# A lower bound from separate bonds, with squares for the couplings between them: 6 electrons in 5 orbitals of hydroxylamine with the three bonds at N in one plane

Hydroxylamine (H₃NO, SMILES NO), with the three bonds at N in one plane. Bond lengths in Å: N–O 1.43; N–H4 1.02. We keep 6 electrons in 5 atom-centred combinations of RHF/6-31G* orbitals, and freeze the other 12. They are 1 = sp(N→O), 2 = sp(O→N), 3 = sp(N→H4), 4 = s(H4), 5 = p(N). Only the Coulomb integrals (pp|qq) and the larger exchange integrals (pq|pq) are kept, and the mean field of the others is included in h. Off-diagonal elements of h that are smaller than 20 millihartree are dropped.

H = Σ h_pq E_pq + ½ Σ (pq|rs) (E_pq E_rs − δ_qr E_ps), where E_pq = a†_p↑ a_q↑ + a†_p↓ a_q↓. It is defined by these rounded integrals, in units of 5 millihartree, with h_pq = h_qp and (pq|rs) = (qp|rs) = (rs|pq). Any others are zero.
h11 = −701, h22 = −540, h33 = −725, h44 = −467, h55 = −630, h12 = −80, h13 = −24, h23 = −15, h24 = −11, h34 = −88
(11|11) = 177, (11|22) = 103, (11|33) = 145, (11|44) = 79, (11|55) = 132, (22|22) = 194, (22|33) = 76, (22|44) = 52, (22|55) = 76, (33|33) = 193, (33|44) = 106, (33|55) = 136, (44|44) = 158, (44|55) = 80, (55|55) = 132
(13|13) = 14, (15|15) = 11, (35|35) = 16

Proved bounds are rounded outwards, the gaps between them come from the printed numbers, and a number after “at most” is rounded up. Means, estimates and other approximate numbers below are rounded one at a time, so a list of them can miss its exact total in the last digit, and one that shows as zero may just be small. The bounds and gains that are used to compare choices come from unrounded coefficients, so a proof with rounded ones can differ from them. Choices that are combined are tuned again together, so their gains do not simply add.

The aim is to bound the lowest energy E of 6 electrons from below, while solving nothing larger than two orbitals. Write E12 for E_pq with p = 1 and q = 2, n1 = E11, T12 = E12 + E21, d1 = n1 (n1 − 1)/2 for double occupation, and |X|² = X†X.

An exchange integral K = (pq|pq) contributes −½ K n_p n_q − 2K S_p·S_q + K P_pq to H, where S_p is the spin in orbital p and P_pq = (E_pq² + E_qp²)/2 moves a pair. Between fragments, count its first term as part of the Coulomb repulsion.

## Choosing the fragments

Keep together pairs of orbitals that form bonds in the Hartree–Fock state, and give each fragment the number of electrons that it has there, rounded:
A: orbitals 1 and 2, joined by h12 = −80, with two electrons
B: orbitals 3 and 4, joined by h34 = −88, with two electrons
C: orbital 5, with two electrons
Solving each bond in the mean field of the rest gives occupations near m = (0.9, 1.1, 1.2, 0.8, 2). The potential that these put on each orbital from the other fragments is (481.8, 284.8, 463.8, 288.3, 415.05). Measure each fragment's excess of electrons Q, and each bond's dipole D, from them:
QA = n1 + n2 − 2, QB = n3 + n4 − 2, QC = n5 − 2
DA = (n1 − n2)/2 + 0.1, DB = (n3 − n4)/2 − 0.2

Then, with the mean field's double counting as the constant,
H = −1182.1 + HA + HB + HC + W − 24 T13 − 15 T23 − 11 T24 − 28 S1·S3 + 14 P13 − 22 S1·S5 + 11 P15 − 32 S3·S5 + 16 P35
HA = −219.2 n1 − 255.2 n2 + 177 d1 + 194 d2 + 103 n1 n2 − 80 T12
HB = −261.2 n3 − 178.7 n4 + 193 d3 + 158 d4 + 106 n3 n4 − 88 T34
HC = −214.95 n5 + 132 d5
W = 86.25 QA QB + 101.25 QA QC + 41.5 QA DB + 104 QB QC + 44.5 QB DA + 50.5 QC DA + 48 QC DB + 35 DA DB

## A trial state

Each bond's lowest singlet comes from a 3 × 3 matrix. With the electrons created in the order of their orbitals, up before down, the fragments' states are close to
φA = 34|20⟩ + 50|↑↓⟩ − 50|↓↑⟩ + 45|02⟩, with ⟨HA⟩ ≈ −496.75 and ⟨DA²⟩ ≈ 0.38
φB = 50|20⟩ + 45|↑↓⟩ − 45|↓↑⟩ + 27|02⟩, with ⟨HB⟩ ≈ −486.45 and ⟨DB²⟩ ≈ 0.39
φC = |2⟩, with ⟨HC⟩ ≈ −297.90
From the unrounded means, their product Φ has an energy of about −2463.20. Mixing in a little of what the couplings do to it, in amounts that are tuned numerically with the whole of H, gives
ψ = (1 − 0.08 DA DB + 0.04 E13 + 0.02 E14 + 0.02 E23 + 0.02 E24 + 0.07 E31 + 0.04 E32 − 0.02 E41 + 0.02 E42) Φ
and summing exactly over its determinants shows that E ≤ −2464.68.

## A first bound

Each T lies between −2 and 2, so the hops between fragments contribute at least −100. Each P_pq − 2 S_p·S_q is at least −1, as its two parts act on different occupations, so the exchange contributes at least −41. W has only cross terms, and since 2xy ≥ −x² − y², it becomes a sum of squares once enough of each Q² and D² is added. What is added is subtracted from that fragment's Hamiltonian. The amounts are tuned numerically. A Q² costs nothing so long as the fragment still prefers its own number of electrons, but a D² costs its mean value, so the tuning keeps those small.

Completing squares exactly, with the last Q eliminated, confirms that
W + 103.4 QA² + 104.2 QB² + 38.3 QC² + 25.7 DA² + 24.7 DB² ≥ 0.
Subtract from each fragment's Hamiltonian all the terms that were added for it to complete squares, and also μQ, with μ = −38, which changes nothing as the Q add up to zero. Its lowest levels with each number of electrons, rounded down, are then these.

| fragment | 0 | 1 | 2 | 3 | 4 |
| --- | --- | --- | --- | --- | --- |
| A | −489.86 | −466.76 | −506.84 | −472.49 | −503.66 |
| B | −493.79 | −464.51 | −496.49 | −435.71 | −446.59 |
| C | −229.20 | −291.25 | −297.90 | none | none |

Adding the lowest of each gives E ≥ −1182.1 − 100 − 41 − 506.84 − 496.49 − 297.9 = −2624.33.

The lower bound is at most 159.65 below the upper bound. Evaluating each nonnegative part in ψ shows where that slack lies.

| part | slack |
| --- | --- |
| the bound on the hops | 97.94 |
| the bound on the exchange | 41.02 |
| the quadratic form | 18.94 |
| fragment A, above its lowest level | 0.77 |
| fragment B, above its lowest level | 0.97 |
| fragment C, above its lowest level | 0.00 |
| rounding of the total and of the rows above | 0.01 |

## What to improve

The couplings lower the energy from Φ to ψ by only about 1.48, as they act at second order, while this bound pays for them at first order. The cure is to use squares whose large part gives zero on Φ.

For the hops, it may help to use each bond's bonding and antibonding orbitals, which are nearly full and nearly empty unless the bond is stretched. Name them after the bond, with a star for antibonding. Before normalizing, simple ones are
A = (1, 1) and A* = (1, −1) on orbitals 1 and 2, with ⟨nA*⟩ ≈ 0.03 in φA
B = (4, 3) and B* = (3, −4) on orbitals 3 and 4, with ⟨nB*⟩ ≈ 0.02 in φB
Between the normalized orbitals, the hops are
−(189/√50) T(A, B) − (73/√50) T(A, B*) − (3/√50) T(A*, B) − (71/√50) T(A*, B*)

With the best coefficients, better squares would gain this much (computed, not proved).

| better squares for | gain |
| --- | --- |
| the hops as they stand | 42.92 |
| the hops in terms of bonding and antibonding orbitals | 93.23 |
| the exchange | 35.90 |
| the dipoles | 18.68 |

Combined with the exchange and the dipoles, the two ways of treating the hops would gain about 97.23 and 149.12 in all, when tuned together. Treat the hops in terms of bonding and antibonding orbitals, the exchange and the dipoles.

Besides rounding, two things can make a proof fall short: its tuning leaves safety margins, and it doesn't split a coupling between two fragments if either unrounded part would be under a fifth of it.

## Squares for the hops that Pauli's principle blocks

A hop τ T between two nearly full orbitals p and q can hardly act. Summing over spin, |α a_p† − τ a_q†|²/α = τ T_pq + α (2 − n_p) + (τ²/α)(2 − n_q), in which both new terms nearly vanish on Φ. Between two nearly empty orbitals, use |α a_p + τ a_q|²/α in the same way. With α tuned, and rounding up,
−(189/√50) T(A, B) + 24.47(2 − nA) + 29.2(2 − nB) ≥ 0
−(71/√50) T(A*, B*) + 9.17 nA* + 11 nB* ≥ 0

## Squares for the charge transfer

Let [Q > 0] and [Q < 0] project on too many and too few electrons in the fragment of orbital p. Removing an electron from p either starts from Q > 0 or ends at Q < 0, so, summing over spin,
|α a_p [Q > 0] + τ a_q|²/α + |α′ a_p† [Q < 0] − τ a_q†|²/α′ = τ T_pq + α n_p [Q > 0] + (τ²/α) n_q + α′ (2 − n_p) [Q < 0] + (τ²/α′)(2 − n_q).
The terms with α and α′ act only on ionized fragments, whose levels have room to come down. A hop's coefficient can be split into a part τ for each of its ends, to use the room in both fragments. With tuned values, and rounding up,
−(73/√50) T(A, B*) + 10.6 nA [QA > 0] + 10.06 nB* + 84(2 − nA) [QA < 0] + 1.27(2 − nB*) ≥ 0
−(3/√50) T(A*, B) + 0.61 nB [QB > 0] + 0.3 nA* + 10(2 − nB) [QB < 0] + 0.02(2 − nA*) ≥ 0

## Squares for the exchange

The spin S_p of one orbital in a bond turns the bond's singlet into its triplet. So does the anti-Hermitian spin current S_pq − S_qp, where S_pq = ½ a_p† σ a_q with σ the Pauli matrices. A combination Y of the two annihilates the singlet if, apart from its sign, the current's coefficient is the covalent amplitude divided by the sum of the ionic ones. Rounding that gives
Y1 = S1 − 0.63(S12 − S21)
Y3 = S3 − 0.58(S34 − S43)

The spin of a filled or empty orbital gives zero on Φ as it is, so there Y_p = S_p. For a spin S_r in another fragment, summing over components, |α Y_p + ½ τ S_r|²/α = τ S_p·S_r + α |Y_p|² + (τ²/4α) S_r², and α can grow until an excited level of p's fragment comes down to its ground state. With tuned values, and rounding up,
−28 S1·S3 + 56.2|Y3|² + 3.49 S1² ≥ 0
−22 S1·S5 + 7.52|Y1|² + 16.1 S5² ≥ 0
−32 S3·S5 + 11.09|Y3|² + 23.1 S5² ≥ 0

Removing a pair from orbital p, with b_p = a_p↓ a_p↑, either starts from Q > 0 in its fragment or ends at Q < −1. With brackets for the projectors on these, and e_p = 1 − n_p + d_p for an empty orbital, the squares |α b_p [Q > 0] + τ b_q|²/α + |α′ b_p† [Q < −1] + τ b_q†|²/α′ give, after rounding up,
14 P13 + 39.6 d3 [QB > 0] + 4.95 d1 + 180 e3 [QB < −1] + 1.09 e1 ≥ 0
11 P15 + 34.8 e5 [QC < −1] + 3.48 e1 ≥ 0
16 P35 + 26.9 e5 [QC < −1] + 9.52 e3 ≥ 0

## Squares for the dispersion

Give half of each product of two dipoles to each of its bonds. The terms of W with a dipole are then Σ D V, where the fields are
VA = 44.5 QB + 50.5 QC + 17.5 DB
VB = 41.5 QA + 48 QC + 17.5 DA
D doesn't vanish on a bond's state φ, but the anti-Hermitian current E_pq − E_qp excites φ in nearly the same way. So R = D + y (E_pq − E_qp) nearly annihilates it, when y minimizes the length of Rφ:
RA = DA − 0.39(E12 − E21), with ⟨|RA|²⟩ ≈ 0.001 in φA
RB = DB − 0.4(E34 − E43), with ⟨|RB|²⟩ ≈ 0.004 in φB
The current drops out of the cross term of the square w |R + V/2w|² = w |R|² + D V + V²/4w, because it commutes with V. That replaces D V by −V²/4w, a polarization energy, and subtracts w |R|² from the bond's Hamiltonian. So w can grow until that brings one of the bond's other levels down to φ. Tuning all the coefficients together gives w = 75.9 for A and w = 62.1 for B. What is left of W is its terms with two Q, which we call W′.

## The improved bound

Completing squares exactly, with the last Q eliminated, confirms that
W′ − VA²/303.6 − VB²/248.4 + 52.4 QA² + 59.1 QB² + 63.8 QC² + 2.5 DA² + 2.5 DB² ≥ 0.
Subtract from each fragment's Hamiltonian all the terms that were added for it to complete squares, and also μQ, with μ = 11, which changes nothing as the Q add up to zero. Its lowest levels with each number of electrons, rounded down, are then these.

| fragment | 0 | 1 | 2 | 3 | 4 |
| --- | --- | --- | --- | --- | --- |
| A | −409.94 | −501.35 | −502.90 | −501.97 | −443.28 |
| B | −487.45 | −455.86 | −492.51 | −491.63 | −448.73 |
| C | −294.90 | −297.15 | −297.90 | none | none |

Adding the lowest of each gives E ≥ −1182.1 − 502.9 − 492.51 − 297.9 = −2475.41.

The lower bound is at most 10.73 below the upper bound. Evaluating each nonnegative part in ψ shows where that slack lies.

| part | slack |
| --- | --- |
| the squares for T(A, B) | 1.24 |
| the squares for T(A, B*) | 1.27 |
| the squares for T(A*, B) | 0.04 |
| the squares for T(A*, B*) | 0.67 |
| the squares for S1·S3 | 1.63 |
| the squares for P13 | 1.10 |
| the squares for S1·S5 | 0.00 |
| the squares for P15 | 0.87 |
| the squares for S3·S5 | 0.01 |
| the squares for P35 | 0.95 |
| the square with RA | 0.17 |
| the square with RB | 0.42 |
| the quadratic form | 1.10 |
| fragment A, above its lowest level | 0.66 |
| fragment B, above its lowest level | 0.57 |
| fragment C, above its lowest level | 0.00 |
| rounding of the total and of the rows above | 0.03 |

## Result

So −2475.41 ≤ E ≤ −2464.68 is proved for this Hamiltonian. The window is 10.73 wide (about 54 millihartree). Diagonalizing in floating point gives E ≈ −2465.15, which isn't part of the proof.

# The same method for two C–H σ bonds and one lone pair of chlorofluoromethane with its C–H4 and C–H5 bonds stretched to 1.40 Å

Chlorofluoromethane (CH₂ClF, SMILES FCCl), with its C–H4 and C–H5 bonds stretched from 1.09 to 1.40 Å. We keep 6 electrons in 5 atom-centred combinations of RHF/6-31G* orbitals, and freeze the other 28. They are 1 = sp(C→H4), 2 = s(H4), 3 = sp(C→H5), 4 = s(H5), 5 = p(Cl). Only the Coulomb integrals (pp|qq) and the larger exchange integrals (pq|pq) are kept, and the mean field of the others is included in h. Off-diagonal elements of h that are smaller than 20 millihartree are dropped.

H = Σ h_pq E_pq + ½ Σ (pq|rs) (E_pq E_rs − δ_qr E_ps), where E_pq = a†_p↑ a_q↑ + a†_p↓ a_q↓. It is defined by these rounded integrals, in units of 10 millihartree, with h_pq = h_qp and (pq|rs) = (qp|rs) = (rs|pq). Any others are zero.
h11 = −246, h22 = −184, h33 = −246, h44 = −184, h55 = −193, h12 = −26, h13 = −9, h14 = −3, h15 = 6, h23 = −3, h24 = −4, h34 = −26, h35 = −6
(11|11) = 77, (11|22) = 43, (11|33) = 59, (11|44) = 31, (11|55) = 26, (22|22) = 74, (22|33) = 31, (22|44) = 21, (22|55) = 20, (33|33) = 77, (33|44) = 43, (33|55) = 26, (44|44) = 74, (44|55) = 20, (55|55) = 53
(13|13) = 5

The aim is to bound the lowest energy E of 6 electrons from below, while solving nothing larger than two orbitals.

## Choosing the fragments

Keep together pairs of orbitals that form bonds in the Hartree–Fock state, and give each fragment the number of electrons that it has there, rounded:
A: orbitals 1 and 2, joined by h12 = −26, with two electrons
B: orbitals 3 and 4, joined by h34 = −26, with two electrons
C: orbital 5, with two electrons
Solving each bond in the mean field of the rest gives occupations near m = (1.1, 0.9, 1.1, 0.9, 2). The potential that these put on each orbital from the other fragments is (142.05, 93, 142.05, 93, 93.2). Measure each fragment's excess of electrons Q, and each bond's dipole D, from them:
QA = n1 + n2 − 2, QB = n3 + n4 − 2, QC = n5 − 2
DA = (n1 − n2)/2 − 0.1, DB = (n3 − n4)/2 − 0.1

Then, with the mean field's double counting as the constant,
H = −333.155 + HA + HB + HC + W − 9 T13 − 3 T14 + 6 T15 − 3 T23 − 4 T24 − 6 T35 − 10 S1·S3 + 5 P13
HA = −103.95 n1 − 91 n2 + 77 d1 + 74 d2 + 43 n1 n2 − 26 T12
HB = −103.95 n3 − 91 n4 + 77 d3 + 74 d4 + 43 n3 n4 − 26 T34
HC = −99.8 n5 + 53 d5
W = 34.875 QA QB + 23 QA QC + 17.75 QA DB + 23 QB QC + 17.75 QB DA + 6 QC DA + 6 QC DB + 15.5 DA DB

## A trial state

Each bond's lowest singlet comes from a 3 × 3 matrix. With the electrons created in the order of their orbitals, up before down, the fragments' states are close to
φA = 43|20⟩ + 50|↑↓⟩ − 50|↓↑⟩ + 31|02⟩, with ⟨HA⟩ ≈ −190.83 and ⟨DA²⟩ ≈ 0.35
φB = 43|20⟩ + 50|↑↓⟩ − 50|↓↑⟩ + 31|02⟩, with ⟨HB⟩ ≈ −190.83 and ⟨DB²⟩ ≈ 0.35
φC = |2⟩, with ⟨HC⟩ ≈ −146.60
From the unrounded means, their product Φ has an energy of about −861.41. Mixing in a little of what the couplings do to it, in amounts that are tuned numerically with the whole of H, gives
ψ = (1 − 0.1 DA DB + 0.07 E13 + 0.04 E14 − 0.08 E15 + 0.02 E24 + 0.02 E25 + 0.07 E31 + 0.04 E32 + 0.08 E35 + 0.02 E42 − 0.02 E45) Φ
and summing exactly over its determinants shows that E ≤ −863.06.

## A first bound

Each T lies between −2 and 2, so the hops between fragments contribute at least −62. Each P_pq − 2 S_p·S_q is at least −1, as its two parts act on different occupations, so the exchange contributes at least −5.

Completing squares exactly, with the last Q eliminated, confirms that
W + 40 QA² + 40 QB² + 0.1 QC² + 11.3 DA² + 11.3 DB² ≥ 0.
Subtract from each fragment's Hamiltonian all the terms that were added for it to complete squares, and also μQ, with μ = −17, which changes nothing as the Q add up to zero. Its lowest levels with each number of electrons, rounded down, are then these.

| fragment | 0 | 1 | 2 | 3 | 4 |
| --- | --- | --- | --- | --- | --- |
| A | −194.12 | −183.96 | −195.07 | −183.15 | −193.02 |
| B | −194.12 | −183.96 | −195.07 | −183.15 | −193.02 |
| C | −34.40 | −116.90 | −146.60 | none | none |

Adding the lowest of each gives E ≥ −333.155 − 62 − 5 − 195.07 − 195.07 − 146.6 = −936.895.

The lower bound is at most 73.84 below the upper bound.

| part | slack |
| --- | --- |
| the bound on the hops | 59.05 |
| the bound on the exchange | 5.02 |
| the quadratic form | 8.04 |
| fragment A, above its lowest level | 0.59 |
| fragment B, above its lowest level | 0.59 |
| fragment C, above its lowest level | 0.53 |
| rounding of the total and of the rows above | 0.02 |

## What to improve

The couplings lower the energy from Φ to ψ by only about 1.65, as they act at second order, while this bound pays for them at first order.

For the hops, it may help to use each bond's bonding and antibonding orbitals, which are nearly full and nearly empty unless the bond is stretched. Before normalizing, simple ones are
A = (1, 1) and A* = (1, −1) on orbitals 1 and 2, with ⟨nA*⟩ ≈ 0.05 in φA
B = (1, 1) and B* = (1, −1) on orbitals 3 and 4, with ⟨nB*⟩ ≈ 0.05 in φB
Between the normalized orbitals, the hops are
−9.5 T(A, B) − 2.5 T(A, B*) − 2.5 T(A*, B) − 3.5 T(A*, B*) + (6/√2) T(A, 5) + (6/√2) T(A*, 5) − (6/√2) T(B, 5) − (6/√2) T(B*, 5)

With the best coefficients, better squares would gain this much (computed, not proved).

| better squares for | gain |
| --- | --- |
| the hops as they stand | 32.48 |
| the hops in terms of bonding and antibonding orbitals | 53.28 |
| the exchange | 3.49 |
| the dipoles | 7.82 |

Combined with the exchange and the dipoles, the two ways of treating the hops would gain about 47.77 and 63.61 in all, when tuned together. Treat the hops in terms of bonding and antibonding orbitals, the exchange and the dipoles.

## Squares for the hops that Pauli's principle blocks

With α tuned, and rounding up,
−9.5 T(A, B) + 9.5(2 − nA) + 9.5(2 − nB) ≥ 0
−3.5 T(A*, B*) + 3.43 nA* + 3.58 nB* ≥ 0
(6/√2) T(A, 5) + 3.7(2 − nA) + 4.87(2 − n5) ≥ 0
−(6/√2) T(B, 5) + 3.7(2 − nB) + 4.87(2 − n5) ≥ 0

## Squares for the charge transfer

With tuned values, and rounding up,
−2.5 T(A, B*) + 2.79 nA [QA > 0] + 2.25 nB* + 16(2 − nA) [QA < 0] + 0.4(2 − nB*) ≥ 0
−2.5 T(A*, B) + 3.04 nB [QB > 0] + 2.06 nA* + 16(2 − nB) [QB < 0] + 0.4(2 − nA*) ≥ 0
(6/√2) T(A*, 5) + 15(2 − n5) [QC < 0] + 1.2(2 − nA*) ≥ 0
−(6/√2) T(B*, 5) + 15(2 − n5) [QC < 0] + 1.2(2 − nB*) ≥ 0

## Squares for the exchange

The spin S_p of one orbital in a bond turns the bond's singlet into its triplet. So does the anti-Hermitian spin current S_pq − S_qp, where S_pq = ½ a_p† σ a_q with σ the Pauli matrices. A combination Y of the two annihilates the singlet if, apart from its sign, the current's coefficient is the covalent amplitude divided by the sum of the ionic ones. Rounding that gives
Y1 = S1 − 0.68(S12 − S21)
Y3 = S3 − 0.68(S34 − S43)

With tuned values, and rounding up,
−5 S1·S3 + 7.1|Y1|² + 0.89 S3² ≥ 0
−5 S1·S3 + 7.2|Y3|² + 0.87 S1² ≥ 0

Removing a pair from orbital p, with b_p = a_p↓ a_p↑, either starts from Q > 0 in its fragment or ends at Q < −1. With brackets for the projectors on these, and e_p = 1 − n_p + d_p for an empty orbital, the squares |α b_p [Q > 0] + τ b_q|²/α + |α′ b_p† [Q < −1] + τ b_q†|²/α′ give
3 P13 + 5.8 d1 [QA > 0] + 1.56 d3 + 30 e1 [QA < −1] + 0.3 e3 ≥ 0
2 P13 + 4.2 d3 [QB > 0] + 0.96 d1 + 30 e3 [QB < −1] + 0.14 e1 ≥ 0

## Squares for the dispersion

The terms of W with a dipole are then Σ D V, where the fields are
VA = 17.75 QB + 6 QC + 7.75 DB
VB = 17.75 QA + 6 QC + 7.75 DA
D doesn't vanish on a bond's state φ, but the anti-Hermitian current E_pq − E_qp excites φ in nearly the same way. So R = D + y (E_pq − E_qp) nearly annihilates it, when y minimizes the length of Rφ:
RA = DA − 0.36(E12 − E21), with ⟨|RA|²⟩ ≈ 0.002 in φA
RB = DB − 0.36(E34 − E43), with ⟨|RB|²⟩ ≈ 0.002 in φB
Tuning all the coefficients together gives w = 22 for A and w = 21.8 for B.

## The improved bound

Completing squares exactly, with the last Q eliminated, confirms that
W′ − VA²/88 − VB²/87.2 + 23.7 QA² + 23.7 QB² + 2.8 QC² + 1.7 DA² + 1.7 DB² ≥ 0.
Subtract from each fragment's Hamiltonian all the terms that were added for it to complete squares, and also μQ, with μ = −4, which changes nothing as the Q add up to zero. Its lowest levels with each number of electrons, rounded down, are then these.

| fragment | 0 | 1 | 2 | 3 | 4 |
| --- | --- | --- | --- | --- | --- |
| A | −194.78 | −195.99 | −196.76 | −196.19 | −177.26 |
| B | −194.94 | −196.27 | −196.96 | −196.37 | −177.44 |
| C | −98.68 | −146.34 | −146.60 | none | none |

Adding the lowest of each gives E ≥ −333.155 − 196.76 − 196.96 − 146.6 = −873.475.

The lower bound is at most 10.42 below the upper bound.

| part | slack |
| --- | --- |
| the squares for T(A, B) | 1.15 |
| the squares for T(A, B*) | 0.64 |
| the squares for T(A*, B) | 0.64 |
| the squares for T(A*, B*) | 0.45 |
| the squares for T(A, 5) | 0.30 |
| the squares for T(A*, 5) | 1.49 |
| the squares for T(B, 5) | 0.30 |
| the squares for T(B*, 5) | 1.49 |
| the squares for S1·S3 | 0.87 |
| the squares for P13 | 0.76 |
| the square with RA | 0.16 |
| the square with RB | 0.16 |
| the quadratic form | 0.76 |
| fragment A, above its lowest level | 0.61 |
| fragment B, above its lowest level | 0.62 |
| fragment C, above its lowest level | 0.00 |
| rounding of the total and of the rows above | 0.02 |

## Result

So, rounding outwards, −873.48 ≤ E ≤ −863.06 is proved for this Hamiltonian. The window is 10.42 wide (about 104 millihartree). Diagonalizing in floating point gives E ≈ −863.20, which isn't part of the proof.